Temple and Lehmann bounds for the hyperbolic screened Coulomb potential in the p wave

In the continuum in three dimensions, H = −½∇² + V(r) in atomic units, with V(r) = −0.1/sinh(0.1r). Bound the lowest level E with ℓ = 1, using N-term polynomials in r times r² e^(−0.5r) or in r² times r² e^(−0.05r²) as reduced radial functions. Errors are relative to the binding energy.

Bounds are rounded outwards (lower ones down, upper ones up), and Temple's parameter ρ is rounded down. Errors and the gap come from the printed numbers; errors marked "under" are worst cases, rounded up.

Temple's bound, E ≥ ⟨H⟩ − σ²/(ρ − ⟨H⟩) with σ² = ⟨H²⟩ − ⟨H⟩², follows from (H − E)(H − ρ) ≥ 0. It needs a ρ above ⟨H⟩ and no higher than the rest of this sector's spectrum. Interval arithmetic shows V ≥ −1/r. That Coulomb potential, a constant plus ½[−b/r] with b = 2, adds ½[−b²/(2n + 4)²] to that constant for n nodes. It therefore has its second level at ½[−(2/6)²] ≈ −0.05556, so take ρ = −0.056. For reference, node counting gives −0.117161335 < E < −0.117161334. The tables give the N-term Ritz upper bound, that state's variance and Temple bound, and Lehmann's lower bound. Brackets give errors from the middle of the node count's interval.

For u = r² e^(−0.5r), Hu/u = 1/r − 0.125 − 0.1/sinh(0.1r). ⟨1/r⟩ = 1/4 = 0.25 and ⟨1/sinh(0.1r)⟩ ≈ 2.42047032, so ⟨H⟩ ≈ −0.117047032. The square is 1/r² − 0.25/r + 0.015625 + 0.01/sinh²(0.1r) − 0.2/(r sinh(0.1r)) + 0.025/sinh(0.1r), so ⟨H²⟩ ≈ 0.0833333333 − 0.0625000000 + 0.0156250000 + 0.0801841461 − 0.1634436737 + 0.0605117581 ≈ 0.013710564 and σ² ≈ 0.000010556. Temple subtracts 0.000010556/0.061047 ≈ 0.0001729.
With u normalized and ru added, the matrices of 1, H and H² are S ≈ [[1, 5], [5, 30]], H ≈ [[−0.117047, −0.577992], [−0.577992, −2.92644]] and G ≈ [[0.0137106, 0.0676265], [0.0676265, 0.365246]]. From the unrounded entries, Ritz's equation is λ² + 0.13158617λ + 0.0016912710 ≈ 0. Lehmann's bound, the best Temple bound in the span, is the root below ρ of det(G − ρH − λ(H − ρS)), here λ² − 0.015618290λ − 0.015562812 ≈ 0.
N | Ritz | its σ² | its Temple bound | Lehmann
1 | −0.117047 (0.098%) | 0.00001056 | −0.117220 (0.050%) | −0.117220 (0.050%)
2 | −0.117149 (0.011%) | 5.41×10⁻⁶ | −0.117238 (0.065%) | −0.117187 (0.022%)
3 | −0.117160805 (0.00045%) | 2.444×10⁻⁷ | −0.1171649 (0.0030%) | −0.1171625 (0.00099%)
4 | −0.1171613332 (under 2×10⁻⁶%) | 1.19×10⁻⁹ | −0.117161353 (0.000016%) | −0.117161345 (9.0×10⁻⁶%)
At N = 4, the Ritz state's innermost 1% of probability carries 74% of σ², and its outermost 1% carries 5%. The node count's ρ = −0.0394 would take Lehmann's bound to −0.1171613400 (4.7×10⁻⁶%).

For u = r² e^(−0.05r²), Hu/u = 0.25 − 0.005r² − 0.1/sinh(0.1r). ⟨r²⟩ = 25 and ⟨1/sinh(0.1r)⟩ ≈ 2.302202, so ⟨H⟩ ≈ −0.1052202. The square is 0.0625 − 0.0025r² + 0.000025r⁴ + 0.01/sinh²(0.1r) − 0.05/sinh(0.1r) + 0.001r²/sinh(0.1r), so ⟨H²⟩ ≈ 0.0625000 − 0.0625000 + 0.0218750 + 0.0634913 − 0.1151101 + 0.0453033 ≈ 0.0155595 and σ² ≈ 0.0044882. Temple subtracts 0.0044882/0.049220 ≈ 0.09119.
Adding r²u gives S ≈ [[1, 25], [25, 875]], H ≈ [[−0.10522, −2.65533], [−2.65533, −61.8619]] and G ≈ [[0.0155595, 0.348726], [0.348726, 10.3002]]. From the unrounded entries, Ritz's equation is λ² + 0.0846520λ − 0.00216666 ≈ 0. Lehmann's is λ² + 0.0439110λ − 0.0276550 ≈ 0.
N | Ritz | its σ² | its Temple bound | Lehmann
1 | −0.105 (10%) | 0.00449 | −0.197 (68%) | −0.197 (68%)
2 | −0.105239 (10%) | 0.004419740 | −0.195 (66%) | −0.190 (62%)
3 | −0.1132 (3.4%) | 0.00308 | −0.168 (43%) | −0.152 (30%)
4 | −0.1135 (3.1%) | 0.00309 | −0.168 (43%) | −0.152 (30%)
6 | −0.1154 (1.5%) | 0.00245 | −0.157 (34%) | −0.141 (20%)
8 | −0.1161 (0.91%) | 0.00202 | −0.150 (28%) | −0.137 (17%)
At N = 8 (1.9 s), the Ritz state's innermost 1% of probability carries 72% of σ², and its outermost 1% carries 2%.

With ρ = −0.056, the tables give at best −0.117161345 ≤ E ≤ −0.1171613332, a gap of 0.000010%.